An exciton moving across a magnetic field

An electron and a hole with mass ratio m_h/m_e = 4 have pseudomomentum K = 0.4 across a field B = 0.2, which puts their guiding centres K/B = 2 apart. In units with reduced mass and Coulomb coupling 1, their relative motion has H = ½(p + A)² + 0.0032(x − 2)² + 0.0032y² − 1/r, with A = (−0.06y, 0.06x, 0). Enclose E, the lowest level with odd parity under z → −z, in the 3D continuum.

Bounds, including intermediate ones, are rounded outwards (lower ones down, upper ones up). Gaps and percentages come from the printed numbers.

Expanded, H = H₀ − 1/r with H₀ = ½p² + 0.005ρ² − 0.0128x + 0.06L_z + 0.0128, where ρ² = x² + y². Its normal modes have Ω⁴ − 0.0272Ω² + 4.096e-5 = 0, or Ω = 0.04 and 0.16, and motion along z is free. So its spectrum in the sector starts at E₀ = 0.1.

By the diamagnetic inequality in the half-space z > 0, 0.455(p + A)² − 1/r ≥ −0.125/0.91. The rest of H is at least 0.0245, so E ≥ −0.1129. Giving 0.27p² to the attraction puts its level n = 2 at −0.125/0.54. Then H₀ − 0.27p² has Ω⁴ − 0.0164Ω² + 1.000e-6 = 0, or Ω = 0.007823 and 0.1278; and a classical minimum of −0.02488, so it's at least 0.0429. Together, E ≥ −0.1886. From above, the trial function r e^(−λr) with nℓ, m = 2p, 0 has ⟨H⟩ = 0.5λ² − 0.5λ + 0.0128 + 0.015/λ², and λ = 0.62 gives E ≤ −0.0659.

To prove E ≥ ε, show that H − ε has no negative eigenvalue. For a share t of the kinetic energy, write H − ε = [t(p² + λ²)/2 − 1/r] + W. The bracket is diagonal in the Sturmians, which are Coulomb functions with the common exponent λ and ⟨1/r⟩ = 1. Its entries are tλn − 1, with n = radial nodes + ℓ + 1, so only the first few are negative. If W ≥ 0, then W ≥ WP(PWP)⁻¹PW for any projector P (Aronszajn), and with P on a few Sturmians that leaves a finite matrix. For one function φ, with w = ⟨s, Wφ⟩ on each Sturmian s, the determinant changes sign, so that one negative eigenvalue is lifted, if ⟨φ, Wφ⟩ + Σw²/(tλn − 1) < 0. Sturmians left out of a table have w = 0.

Take t = 0.54, λ = 0.7 and ε = −0.093. Then H₀ − 0.27p² has Ω⁴ − 0.0164Ω² + 1.000e-6 = 0, or Ω = 0.007823300 and 0.1278233; and a classical minimum of −0.0248832, so it's at least 0.042940. That is at least ε + tλ²/2 = 0.0393, so W ≥ 0. For the single Sturmian φ with nℓ, m = 2p, 0, which L_z annihilates,
  Wφ = [0.644/r − 0.1392 + 0.005ρ² − 0.0128x]φ.
The table has each operator's element between s and φ at λ = 1. By scaling, w is their sum with the weights −0.1392/0.7 ≈ −0.19886, 0.005/0.7³ ≈ 0.014577 and −0.0128/0.7² ≈ −0.026122, plus 0.644 for s = φ.
s (nℓ, m) | overlap | ρ² | x | w | tλn − 1 | w²/(tλn − 1)
2p, 0 | 2 | 6 | 0 | 0.3337 | −0.244 | −0.4564
3p, 0 | −1 | −9 | 0 | 0.06767 | 0.134 | 0.03417
3d, 1 | 0 | 0 | −3√2/2 | 0.05541 | 0.134 | 0.02291
3d, −1 | 0 | 0 | 3√2/2 | −0.05541 | 0.134 | 0.02291
4p, 0 | 0 | 9√10/5 | 0 | 0.08297 | 0.512 | 0.01345
4d, 1 | 0 | 0 | √3/2 | −0.02262 | 0.512 | 0.0010
4d, −1 | 0 | 0 | −√3/2 | 0.02262 | 0.512 | 0.0010
4f, 0 | 0 | −12√10/5 | 0 | −0.1106 | 0.512 | 0.02389
5p, 0 | 0 | −3√5/5 | 0 | −0.01956 | 0.89 | 4.3e-4
5f, 0 | 0 | 6√5/5 | 0 | 0.03911 | 0.89 | 0.0017
The last column and ⟨φ, Wφ⟩ = 0.3337 add up to −0.0012 < 0. That lifts the bracket's only negative entry, so E ≥ −0.093.

Now P takes all Sturmians with n ≤ N. The upper bound is Rayleigh–Ritz's in the same shells, with its own λ, and both are checked in interval arithmetic.
N | functions | λ | t | lower | upper | gap/binding | seconds, given λ
2 | 1 | 0.7 | 0.54 | −0.093 | −0.065 | 0.16 | 0.02
3 | 4 | 0.85 | 0.41 | −0.0829 | −0.0711 | 0.067 | 0.02
4 | 10 | 0.85 | 0.4 | −0.0787 | −0.0750 | 0.021 | 0.02
6 | 35 | 0.85 | 0.4 | −0.07645 | −0.07618 | 0.0015 | 0.02
8 | 84 | 0.85 | 0.4 | −0.076313 | −0.0762904 | 1.3e-4 | 0.06
11 | 220 | 0.85 | 0.4 | −0.07629976 | −0.07629909 | 3.8e-6 | 0.3
15 | 560 | 1 | 0.31 | −0.0762993475 | −0.0762993388 | 4.9e-8 | 2
The binding energy obeys 0.1762993388 ≤ E₀ − E ≤ 0.1762993475, and relative gaps use its lower end. The earlier lower bounds fall short of the best upper one by 21% (diamagnetic inequality), 64% (shared kinetic energy) and 9.5% (one-function projection).

Perturbation theory from −1/8 adds 0.0728 at first order, and −0.04224 (ℓ = 1), −0.01278 (ℓ = 2) and −0.02496 (ℓ = 3) at second order. Its total, −0.1322, is below the best lower bound by 32% of the binding energy.

Keeping only the lowest angular momenta, at N = 8 and the same λ, with t searched afresh:
max ℓ | its weight in ψ at N = 15 (uncertified) | lower | upper
1 | 0.9485 | −0.090 | −0.0683
2 | 0.0322 | −0.0803 | −0.0724
3 | 0.0168 | −0.07687 | −0.07566
4 | 0.0017 | −0.07650 | −0.07607
5 | 5.8e-4 | −0.076349 | −0.076242

The best Ritz function's moments (uncertified), with the first trial's in brackets, are ⟨1/r⟩ ≈ 0.288 (0.310), ⟨x²⟩ ≈ 3.67 (3.90), ⟨y²⟩ ≈ 3.16 (3.90), ⟨z²⟩ ≈ 14.4 (11.7), ⟨x⟩ ≈ 0.625 (0) and ⟨L_z⟩ ≈ −0.0248 (0).

Other levels, bounded the same way:
sector | level | lower | upper | level − E ≥ | ≤
even in z | 1 | −0.47791 | −0.47789 | −0.40162 | −0.40159

The sector's lowest level of H + gx is concave in g, and its slope is the mean ⟨x⟩. So the chords between lower bounds at ±g and E ≤ −0.0762993388 enclose that mean.
g | lower at g | lower at −g | mean ≥ | ≤
0.004 | −0.0742132133 | −0.0792410526 | 0.52 | 0.74
0.0004 | −0.0760534136 | −0.0765538123 | 0.614 | 0.637
0.00004 | −0.0762743714 | −0.0763244097 | 0.6241 | 0.6268
The exciton's velocity is dE/dK = 0.032·(2 − ⟨x⟩), so 0.043942 ≤ dE/dK ≤ 0.044029, against 0.064 without the field.